Contact forces on a line: energy bounds for ABCD with masses 3 : 1 : 1 : 4

Particles on a continuous line, at zero total momentum, have H = Σpᵢ²/2mᵢ − Σgᵢⱼ δ(xᵢ − xⱼ), with ħ = 1, masses m_A = 3, m_B = 1, m_C = 1 and m_D = 4, and couplings g_AB = 1, g_AC = 1, g_AD = 1, g_BC = 2, g_BD = 3 and g_CD = 0. Bound the bottom E of the spectrum of ABCD, and test its stability.

Bounds given as decimals are rounded outwards (lower ones down, upper ones up), and decimal values of ε down. Percentages come from the printed numbers.

Pairs. If the kinetic energy is shared out as Σaᵢⱼpᵢⱼ², with pᵢⱼ conjugate to xᵢ − xⱼ, each attractive pair contributes at least −g²/4a. With μ the reduced mass, the naive a = 1/(6μ) drops the pairs' overall motion, and Hall and Post's a = (mᵢ + mⱼ)/(2μΣm) does not. Their optimized version also mixes spectators' momenta into each pᵢⱼ (particles are numbered alphabetically). Percentages are gaps to the best upper bound, relative to its size.
The attractive pairs AB, AC, AD, BC and BD get a = (2/9, 2/9, 7/72, 1/3, 5/24) and E ≥ −9/8 − 9/8 − 18/7 − 3 − 54/5 ≥ −18.622 (123%), or a = (8/27, 8/27, 49/216, 2/9, 25/72) and E ≥ −27/32 − 27/32 − 54/49 − 9/2 − 162/25 ≥ −13.770 (65%). With p₁₂ = (p₁ − p₂)/2 + (1/22)p₃ − (1/88)p₄, p₁₃ = (p₁ − p₃)/2 + (7/30)p₂ + (83/300)p₄, p₁₄ = (p₁ − p₄)/2 − (29/122)p₂ − (3/61)p₃, p₂₃ = (p₂ − p₃)/2 + (31/158)p₁ + (85/316)p₄ and p₂₄ = (p₂ − p₄)/2 − (27/118)p₁ − (7/59)p₃, the shares can be a = (0.21410, 0.28336, 0.17949, 0.57455, 0.53033), rounded down, and E ≥ −9.426 (13%).

Orderings. Cut space into the orderings of the particles, and split each contact's g into shares y and y′ for the two orderings that meet there. In one ordering, give the particles numbers u that step up by y from left to right. Completing the squares |∂ᵢΨ + 2mᵢuᵢΨ|², with Σmu shifted to 0, absorbs those shares and leaves the energy ε = −2[Σmu² − (Σmu)²/Σm], so E ≥ min ε. One choice is y = g/2. Another is Barta's, 2mᵢuᵢ = −∂ᵢ ln ψ for ψ = exp(−Σκᵢⱼ|xᵢ − xⱼ|) with κ = μg, and then ε is ψ's local energy. Mirror images are counted together.
Here κ = 3/4 (AB), 3/4 (AC), 12/7 (AD), 1 (BC), 12/5 (BD) and 0 (CD).
ordering | ε for y = g/2 | 2mu from ψ | its ε
ABCD | −79/9 | −45/14, −53/20, 7/4, 144/35 | −8.881
ABDC | −16 | −45/14, −53/20, 144/35, 7/4 | −8.881
ACBD | −301/9 | −45/14, −1/4, −13/20, 144/35 | −4.081
ACDB | −6 | −45/14, −1/4, −24/35, 83/20 | −10.424
ADBC | −154/9 | −45/14, −24/35, 43/20, 7/4 | −5.624
ADCB | −31/9 | −45/14, −24/35, −1/4, 83/20 | −10.424
BACD | −19/9 | −83/20, −12/7, 7/4, 144/35 | −12.749
BADC | −19/9 | −83/20, −12/7, 144/35, 7/4 | −12.749
BCAD | −7 | −83/20, 1/4, −3/14, 144/35 | −10.767
BDAC | −70/9 | −83/20, 24/35, 12/7, 7/4 | −10.692
CABD | −169/9 | −7/4, −12/7, −13/20, 144/35 | −4.349
CBAD | −7 | −7/4, −43/20, −3/14, 144/35 | −5.967
Halving is limited by ACBD, where u = (0, 1/2, 3/2, 3) and E ≥ −2[77/2 − 14²/9] = −301/9 (300%). Barta's choice is limited by BACD, and gives E ≥ −12.749 (53%).

Best shares. Maximizing min ε, with y + y′ ≥ g at each contact, is a convex problem, whose solution is rounded here. The last column compares its multipliers with the orderings' probabilities in the best one-term trial state, each rounded so that they add up to 1.
ordering | y | ε | probability
ABCD | −0.404, 1.938, −0.362 | −8.500 | 0.041 / 0.041
ABDC | −0.438, 1.598, 0.362 | −8.501 | 0.097 / 0.097
ACBD | 0.264, 0.062, 1.157 | −8.494 | 0.047 / 0.061
ACDB | 0.438, 0.093, 1.843 | −8.497 | 0.077 / 0.076
ADBC | 0.42, 1.402, 0.02 | −8.491 | 0.117 / 0.134
ADCB | 0.48, −0.093, 1.98 | −8.494 | 0.079 / 0.071
BACD | 1.404, 1.004, −0.319 | −8.496 | 0.048 / 0.038
BADC | 1.438, 0.661, 0.319 | −8.490 | 0.110 / 0.089
BCAD | 1.786, −0.004, 0.52 | −8.495 | 0.063 / 0.053
BDAC | 1.759, 0.339, 0.562 | −8.496 | 0.144 / 0.133
CABD | 0.736, −0.093, 1.241 | −8.498 | 0.088 / 0.107
CBAD | 0.214, 1.093, 0.58 | −8.496 | 0.089 / 0.100
So E ≥ −8.501, and with six decimals in y, E ≥ −8.495 (1.7%, 0.1 s).

Upper bounds. The state exp(−Σ c × gap between neighbours) is continuous if each rate c depends only on the two groups that the gap separates, and an ordering then has weight Π1/c, as does its mirror image.
Barta's ψ has c = 45/14 (A|BCD), 83/20 (B|ACD), 7/4 (C|ABD), 144/35 (D|ABC), 821/140 (AB|CD), 97/28 (AC|BD) and 39/10 (AD|BC), and the weighted mean of its unrounded ε gives E ≤ −8.100. Rates (3.5, 3.8, 2, 4.7, 5.8, 3.9, 4.2) give −8.278, and a sum of six such terms gives −8.354 (3.4 s).

Result. The same method bounds the fragments, whose energies are the break-up thresholds. For the whole cluster, −8.495 ≤ E ≤ −8.354. The thresholds obey E(ABD) ≥ −5.910, E(BCD) ≥ −5.025, E(BD) + E(AC) ≥ −3.975 and E(ABC) ≥ −2.313, and the rest are no lower than the last, so ABCD is stable by at least 2.4.